Consistent marginals for the spin-(1, 3/2) XY chain with rhombic anisotropy

Each cell n ∈ ℤ has spins aₙ and bₙ of lengths 1 and 3/2 (ħ = 1), and

H = Σₙ [aˣₙbˣₙ + bˣₙaˣₙ₊₁ + 0.75 (aʸₙbʸₙ + bʸₙaʸₙ₊₁) − 0.5 [(aˣₙ)² − (aʸₙ)² + (bˣₙ)² − (bʸₙ)²]].

Bound the ground-state energy per cell, e, by requiring a cluster's density matrix to look translation invariant.

Gaps and percentages come from the printed, rounded numbers, unless stated otherwise.

On the consecutive sites a₁, b₁, a₂, b₂ (written a₁…b₂), sharing each term equally among its copies gives

K = (1/2) (aˣ₁bˣ₁ + aˣ₂bˣ₂) + bˣ₁aˣ₂ + (3/8) (aʸ₁bʸ₁ + aʸ₂bʸ₂) + (3/4) bʸ₁aʸ₂ − (1/4) [(aˣ₁)² − (aʸ₁)² + (aˣ₂)² − (aʸ₂)² + (bˣ₁)² − (bʸ₁)² + (bˣ₂)² − (bʸ₂)²],

whose translates add up to H. The sectors of K begin at −4.12823 for even parity of the number of steps down from all spins up and −4.127 for odd. So e ≥ −4.1283 (bounds are verified and rounded outwards). Averaged over translations, the true state has the same reduced density matrix (marginal) on a₁b₁ and a₂b₂, and minimizing ⟨K⟩ under that condition raises the bound to −4.1006. To see what matters, each row below requires one more operator to have the same mean on all its copies in the cluster. Each was picked for its gain and simplicity, from up to 13 tried at that step.

operator | copies' means in the previous optimal density matrix | e ≥ | part of the full gain so far | lost if only this row is dropped (from unrounded values)
(bˣₙ)² − (bʸₙ)² | 1.50, 1.65 | −4.1165 | 43% | 38%
(aˣₙ)² | 0.996, 0.984 | −4.1096 | 68% | 30%
aˣₙbˣₙ | −1.455, −1.480 | −4.1022 | 94% | 10%
aᶻₙbᶻₙ | −0.112, −0.081 | −4.1012 | 98% | 4%
(aˣₙ)² − (aʸₙ)² | 0.522, 0.512 | −4.1010 | 99% | 0.7%

The multipliers of these conditions add terms that cancel between translates. Rounded, they give the certificate

K′ = 0.93 aˣ₁bˣ₁ + 0.07 aˣ₂bˣ₂ + bˣ₁aˣ₂ + 0.375 aʸ₁bʸ₁ + 0.375 aʸ₂bʸ₂ + 0.75 bʸ₁aʸ₂ − 0.21 [(aˣ₁)² − (aʸ₁)²] − 0.29 [(aˣ₂)² − (aʸ₂)²] − 0.47 [(bˣ₁)² − (bʸ₁)²] − 0.03 [(bˣ₂)² − (bʸ₂)²] + 1.68 (aˣ₁)² − 1.68 (aˣ₂)² − 0.07 aᶻ₁bᶻ₁ + 0.07 aᶻ₂bᶻ₂.

The sectors of K′ begin at −4.1022 for even parity and −4.101 for odd. So e ≥ −4.1022. The last row's −4.1010 uses the multipliers before rounding, and the full −4.1006 uses all the conditions, in separate certificates.

Matrix-product states of bond dimension χ give e ≤ −4.09828 (χ = 2), −4.09879 (χ = 4) and −4.09880 (χ = 8 to 32). The best product state found has −4.04437, so the correlation energy is about 0.05443. The table's three lower bounds impose no condition, equal means for the terms of H, and equal marginals. The gap from the third to −4.09880 is given relative to the correlation energy.

best cluster tried of each length | states | no condition | terms of H | marginals | gap | time
b₁a₂b₂ | 48 | −4.123 | −4.123 | −4.123 | 44% | 0.04 s
a₁…b₂ | 144 | −4.1283 | −4.1096 | −4.1006 | 3.3% | 0.1 s
b₁…b₃ | 576 | −4.113 | −4.09946 | −4.09900 | 0.37% | 6 s

Hence −4.09900 ≤ e ≤ −4.09880. The lower bound comes from the marginals on b₁…b₃, by a separate certificate that is not printed. On b₁…b₃, operators outside H close 70% of the gap left at −4.09946.

uncertified mean | optimum on 4 spins | on 5 | trial state
aˣₙbˣₙ | −1.467 | −1.469 | −1.469
bˣₙaˣₙ₊₁ | −1.467 | −1.469 | −1.469
aʸₙbʸₙ | −0.080 | −0.077 | −0.076
bʸₙaʸₙ₊₁ | −0.080 | −0.077 | −0.076
(aˣₙ)² − (aʸₙ)² | 0.517 | 0.518 | 0.518
(bˣₙ)² − (bʸₙ)² | 1.573 | 1.574 | 1.575
(aˣₙ)² | 0.990 | 0.991 | 0.991
aᶻₙbᶻₙ | −0.094 | −0.092 | −0.091

The optimum has entropy under 0.01 bits on a₁…b₂ but 1.09 on a₁b₁, a drop that no translation-invariant state can have. On b₁…b₃ the drop is 0.089 bits.

With coefficient g on O = (aˣₙ)² − (aʸₙ)² + (bˣₙ)² − (bʸₙ)², equal marginals within b₁…b₃ and freshly optimized trial states with χ ≤ 16 give:

g | e ≥ | e ≤ | product state | gap | ⟨O⟩ at the optimum | in the trial state
−0.25 | −3.58958 | −3.58895 | −3.51246 | 0.82% | 1.972 | 1.975
−0.5 | −4.09900 | −4.09880 | −4.04437 | 0.37% | 2.092 | 2.093
−0.75 | −4.631999 | −4.631917 | −4.590462 | 0.20% | 2.167 | 2.167
−1 | −5.180871 | −5.180814 | −5.147751 | 0.17% | 2.221 | 2.221
−1.5 | −6.312424 | −6.312347 | −6.289148 | 0.33% | 2.300 | 2.300